Ground state of a quantum graph with one independent loop and four Dirichlet ends

The wires are AH, BD, CF, FG, AO, CO, EO, EO of length 1; AB, BC, BE, FH, HI of length 2. On each, the Hamiltonian is −d²/dx². At an end marked O, ψ = 0. At the vertices A to I, ψ is continuous and its outgoing slopes add up to zero. Bound the lowest level λ₁.

Bounds are rounded outwards (lower ones down, upper ones up), and the tabulated energies are rounded up. Gaps come from the printed bounds.

The total length is 18, and cutting BD, FG or HI would isolate a part from O, so rearrangement onto an interval with one free end gives λ₁ ≥ π²/1296 ≥ 0.00761.

The torsion function w solves −w″ = 1. Its vertex values, named after the vertices, obey Σ(own − neighbour's)/ℓ = Σℓ/2, summed over a vertex's wires, of lengths ℓ:

5A − B − 2H = 4
−A + 5B − C − 2D − E = 7
−B + 5C − 2F = 4
−2B + 2D = 1
−B + 5E = 4
−2C + 5F − 2G − H = 4
−2F + 2G = 1
−2A − F + 4H − I = 5
−H + I = 2

So (A, B, C, D, E, F, G, H, I) = (94, 116, 90, 124, 36, 135, 143, 145, 177)/16.

wire | ℓ | w, with x from the first end | maximum | ∫w | ∫w²
AB | 2 | 47/8 + 27x/16 − x²/2 | 7.299 at x = 27/16 | 331/24 | 95.46
AH | 1 | 47/8 + 59x/16 − x²/2 | 145/16 at H | 7.55 | 57.88
BC | 2 | 29/4 + 3x/16 − x²/2 | 7.268 at x = 3/16 | 325/24 | 92.17
BD | 1 | 29/4 + x − x²/2 | 31/4 at D | 91/12 | 57.53
BE | 2 | 29/4 − 3x/2 − x²/2 | 29/4 at B | 61/6 | 55.89
CF | 1 | 45/8 + 53x/16 − x²/2 | 135/16 at F | 7.11 | 51.28
FG | 1 | 135/16 + x − x²/2 | 143/16 at G | 421/48 | 76.95
FH | 2 | 135/16 + 21x/16 − x²/2 | 9.299 at x = 21/16 | 109/6 | 165.12
HI | 2 | 145/16 + 2x − x²/2 | 177/16 at I | 499/24 | 216.86
AO | 1 | 47/8 − 43x/8 − x²/2 | 47/8 at A | 145/48 | 12.00
CO | 1 | 45/8 − 41x/8 − x²/2 | 45/8 at C | 139/48 | 11.02
EO | 1 | 9/4 − 7x/4 − x²/2 | 9/4 at E | 29/24 | 1.88
EO | 1 | 9/4 − 7x/4 − x²/2 | 9/4 at E | 29/24 | 1.88

For a positive function, the least value of −w″/w is a lower bound (Barta), so λ₁ ≥ 1/max w ≥ 0.09039. As a trial state, w gives λ₁ ≤ ∫w/∫w² ≈ 115.8/895.9, at most 0.1293.

Grounding one more vertex (ψ = 0 there) gives a lowest level of at most λ₂. The new torsion function peaks at 6.267 for A, 415/48 for B, 8.506 for C, 157/16 for D, 10.74 for E, 219/32 for F, 8.580 for G, 5.484 for H and 6.810 for I. With H grounded it has A = 115/64, B = 319/64, C = 215/64, D = 351/64, E = 115/64, F = 125/32, G = 141/32, I = 2 and peaks at D, so Barta gives λ₂ ≥ 0.182.

With more digits, the energy of w is 115.81/895.94 ≈ 0.12926, and its variance is 18/895.94 − 0.12926² ≈ 0.003382. Temple's bound is 0.12926 − 0.003382/(0.182 − 0.12926), so λ₁ ≥ 0.0651, no better than Barta's 0.09039. Each further step solves −v″ = w and replaces w by v. The table gives its energy and variance, and Temple's bound both with λ₂ ≥ 0.182 and with λ₂ ≥ 0.325, which an exact count of levels proves.

step | upper | variance | lower, with 0.182 | with 0.325 | smaller gap/upper | time so far
1 | 0.12927 | 0.003382 | 0.0651 | 0.1119 | 13% | <1 ms
2 | 0.125777 | 9.76×10⁻⁵ | 0.12404 | 0.12528 | 0.40% | 2 ms
3 | 0.125388 | 1.345×10⁻⁵ | 0.125150 | 0.125320 | 0.054% | 3 ms
4 | 0.12533071 | 1.98×10⁻⁶ | 0.1252957 | 0.1253207 | 0.0080% | 5 ms